Traces of powers of H for five Pauli strings on three qubits

Each site has a spin ½ with Pauli matrices X, Y, Z, and a string is a product of these. From symmetries and four moments of the spectrum, bound the lowest eigenvalue E₀ of
  (a) H = X₁Z₃ − Z₂X₃ + X₂Z₃ − Z₂Z₃ + X₁X₂Y₃
  (b) H = −4X₁Z₃ − 3Z₂X₃ − 4X₂Z₃ − 4Z₂Z₃ − 3X₁X₂Y₃

Bounds are rounded outwards (lower ones down, upper ones up). Percentages come from the rounded numbers as printed.

(a) Let τ be the trace divided by 8, which picks out the constant term. Then τ(H) = 0 and τ(H²) = 1 + 1 + 1 + 1 + 1 = 5. The commuting pairs give
  2(X₁Z₃)(X₂Z₃) = 2X₁X₂
  2(X₁Z₃)(−Z₂Z₃) = −2X₁Z₂
  2(−Z₂X₃)(X₂Z₃) = −2Y₂Y₃
  2(−Z₂X₃)(X₁X₂Y₃) = 2X₁Y₂Z₃
  2(−Z₂Z₃)(X₁X₂Y₃) = −2X₁Y₂X₃
so H² = 5 + 2X₁X₂ − 2X₁Z₂ − 2Y₂Y₃ + 2X₁Y₂Z₃ − 2X₁Y₂X₃. Pairing equal strings, τ(H³) = 0 and τ(H⁴) = 5² + 2² + 2² + 2² + 2² + 2² = 45.

By Samuelson's inequality, a value taken by a fraction w of a list is within √(variance·(1/w − 1)) of its mean. With w = 1/8, E₀ ≥ −√(5·7) = −√35 ≥ −5.9161. But X₁ and Y₁Y₂Y₃ commute with H and anticommute with each other, so every level is at least double. Then w = 1/4 and E₀ ≥ −√15 ≥ −3.8730.

The same inequality holds for the spectrum of (H − 3/2)². For (H − a)², the mean is τ(H²) + a² and the variance is τ(H⁴) − τ(H²)² − 4aτ(H³) + 4a²τ(H²). Here the mean is 5 + 9/4 = 29/4 and the variance is 45 − 25 + 45 = 65. So (E₀ − 3/2)² ≤ 29/4 + √(65·3) = 29/4 + √195, and E₀ ≥ −3.1059.

The best mixed state proportional to (H − b)² has as its energy the lower root of τ(H²)x² − τ(H³)x − τ(H²)². From 5x² − 25 = 0, E₀ ≤ −√5 ≤ −2.2360. To do better, take these blocks side by side (unnormalized, with Z = 1 on ↑):
  |↑⟩ − |↓⟩ on site 1, with ⟨X₁⟩ = −1
  7|↑↑⟩ + 2|↑↓⟩ + (−3 − 2i)|↓↑⟩ + (2 + 3i)|↓↓⟩ on sites 2 and 3, with ⟨Z₃⟩ = ⟨Z₂Z₃⟩ = 45/79, ⟨X₂Y₃⟩ = 50/79, ⟨X₂Z₃⟩ = −50/79, ⟨Z₂X₃⟩ = 52/79
A term's mean is the product of its parts' means in the blocks. This gives ⟨H⟩ = (−1)·(45/79) − 52/79 − 50/79 − 45/79 + (−1)·(50/79) = −242/79 ≤ −3.0632.

Hence −3.1059 ≤ E₀ ≤ −3.0632, a gap of 1.4% of the trial energy's depth below the spectrum's mean (at 0). Numerically (uncertified) E₀ ≈ −3.0777, so the lower bound has 66% of the slack.

(b) Here τ(H²) = 16 + 9 + 16 + 16 + 9 = 66. The commuting pairs give
  2(−4X₁Z₃)(−4X₂Z₃) = 32X₁X₂
  2(−4X₁Z₃)(−4Z₂Z₃) = 32X₁Z₂
  2(−3Z₂X₃)(−4X₂Z₃) = 24Y₂Y₃
  2(−3Z₂X₃)(−3X₁X₂Y₃) = −18X₁Y₂Z₃
  2(−4Z₂Z₃)(−3X₁X₂Y₃) = 24X₁Y₂X₃
so H² = 66 + 32X₁X₂ + 32X₁Z₂ + 24Y₂Y₃ − 18X₁Y₂Z₃ + 24X₁Y₂X₃. Pairing equal strings, τ(H³) = 0 and τ(H⁴) = 66² + 32² + 32² + 24² + 18² + 24² = 7880.

With w = 1/8, E₀ ≥ −√(66·7) = −√462 ≥ −21.4942. Again every level is at least double. Then w = 1/4 and E₀ ≥ −3√22 ≥ −14.0713.

The same inequality holds for the spectrum of (H − 5)². Here the mean is 66 + 25 = 91 and the variance is 7880 − 4356 + 6600 = 10124. So (E₀ − 5)² ≤ 91 + √(10124·3) = 91 + 2√7593, and E₀ ≥ −11.2873.

From 66x² − 4356 = 0, E₀ ≤ −√66 ≤ −8.1240. To do better, take these blocks side by side:
  |↑⟩ + |↓⟩ on site 1, with ⟨X₁⟩ = 1
  5|↑↑⟩ + |↑↓⟩ + (2 − i)|↓↑⟩ + (−1 + 2i)|↓↓⟩ on sites 2 and 3, with ⟨Z₃⟩ = ⟨Z₂Z₃⟩ = 2/3, ⟨X₂Y₃⟩ = ⟨X₂Z₃⟩ = 11/18, ⟨Z₂X₃⟩ = 1/2
This gives ⟨H⟩ = −4·(2/3) − 3·(1/2) − 4·(11/18) − 4·(2/3) − 3·(11/18) = −100/9 ≤ −11.1111.

Hence −11.2873 ≤ E₀ ≤ −11.1111, a gap of 1.6% of the trial energy's depth below the spectrum's mean (at 0). Numerically E₀ ≈ −11.1966, so the lower bound has 51% of the slack.